Four particles with a linear potential in one dimension: the lowest level of each permutation symmetry

Four particles of equal mass move in the one-dimensional continuum at zero total momentum, with H = Σpᵢ²/2m + Σv(rᵢⱼ) over 6 pairs and v(r) = r. Units are ħ = m = 1. Functions of their positions are sorted by Young diagrams, from the symmetric [4] to the antisymmetric [1,1,1,1]. Bound the bottom E of the spectrum for each diagram. Which orderings follow?

Bounds and ranges are rounded outwards (lower ends down, upper ends up). Gaps come from the printed numbers.

Pairs. At zero total momentum H is the sum over pairs of ap² + v with a = 2/4 (Hall–Post), so an even pair is above that operator's lowest even level, and an odd pair above its lowest odd one. These are at least 0.808 and 1.855. On average, even pairs outnumber odd ones by the diagram's content, Σ(column − row).
Stars. H is also half the sum, over each choice of a central particle, of the others moving independently around it in ap² + v with a = 1/3 (Lévy-Leblond). They must fill its levels as if each column of the diagram were one kind of fermion. Let Fₙ be the sum of the lowest n, and F′ₙ the same for particles that must vanish at the centre, which see each odd level twice. A column of length n then contributes [(4 − n)Fₙ + nF′ₙ₋₁]/2. The lowest states are at or above 0.706, 1.621, 2.252 and 2.834.
diagram | content | even, odd pairs | pairs: E ≥ | star sum | stars: E ≥
[4] | 6 | 6, 0 | 4.84 | 6 F₁ | 4.23
[3,1] | 2 | 4, 2 | 6.94 | F₂ + F′₁ + 3 F₁ | 6.06
[2,2] | 0 | 3, 3 | 7.98 | 2 F₂ + 2 F′₁ | 7.89
[2,1,1] | −2 | 2, 4 | 9.03 | 0.5 F₃ + 1.5 F′₂ + 1.5 F₁ | 8.21
[1,1,1,1] | −6 | 0, 6 | 11.13 | 2 F′₃ | 12.15
Stars beat pairs for [1,1,1,1].

Upper bounds come from one determinant for each column, a product that has exactly that symmetry because the columns fill nested sets of oscillator orbitals, the lowest being exp(−r²/2s). With Q quanta, their internal kinetic energy is (Q + 1.5)/2s, and their potential energy is a sum of Talmi integrals Iₖ, the means of v in the densities r²ᵏ exp(−r²/2s). As v is concave in r², any tangent α + λr² lies above it, and that solvable problem bounds E from the same side (envelope theory). The gap to the best lower bound is relative to the trial state's kinetic energy.
diagram | Q | ⟨V⟩ | s | E ≤ | envelope: E ≤ | gap
[4] | 0 | 6I₀ | 0.461 | 4.88 | 5.67 | 2.5%
[3,1] | 1 | 4I₀ + 2I₁ | 0.535 | 7.01 | 7.97 | 3.0%
[2,2] | 2 | (11/4)I₀ + (5/2)I₁ + (3/4)I₂ | 0.587 | 8.95 | 9.98 | 33%
[2,1,1] | 3 | (15/8)I₀ + (33/8)I₁ − (15/8)I₂ + (15/8)I₃ | 0.636 | 10.62 | 11.80 | 45%
[1,1,1,1] | 6 | (475/64)I₁ − (159/16)I₂ + (465/32)I₃ − (175/16)I₄ + (315/64)I₅ | 0.737 | 15.26 | 16.58 | 61%

What follows. The bounds order 10 of the 10 pairs of diagrams, through chains of these steps: [4] is below [3,1]; [3,1] is below [2,2]; [2,2] is below [2,1,1]; [2,1,1] is below [1,1,1,1]. The step from [4] to [3,1] costs between 2.06 and 2.17.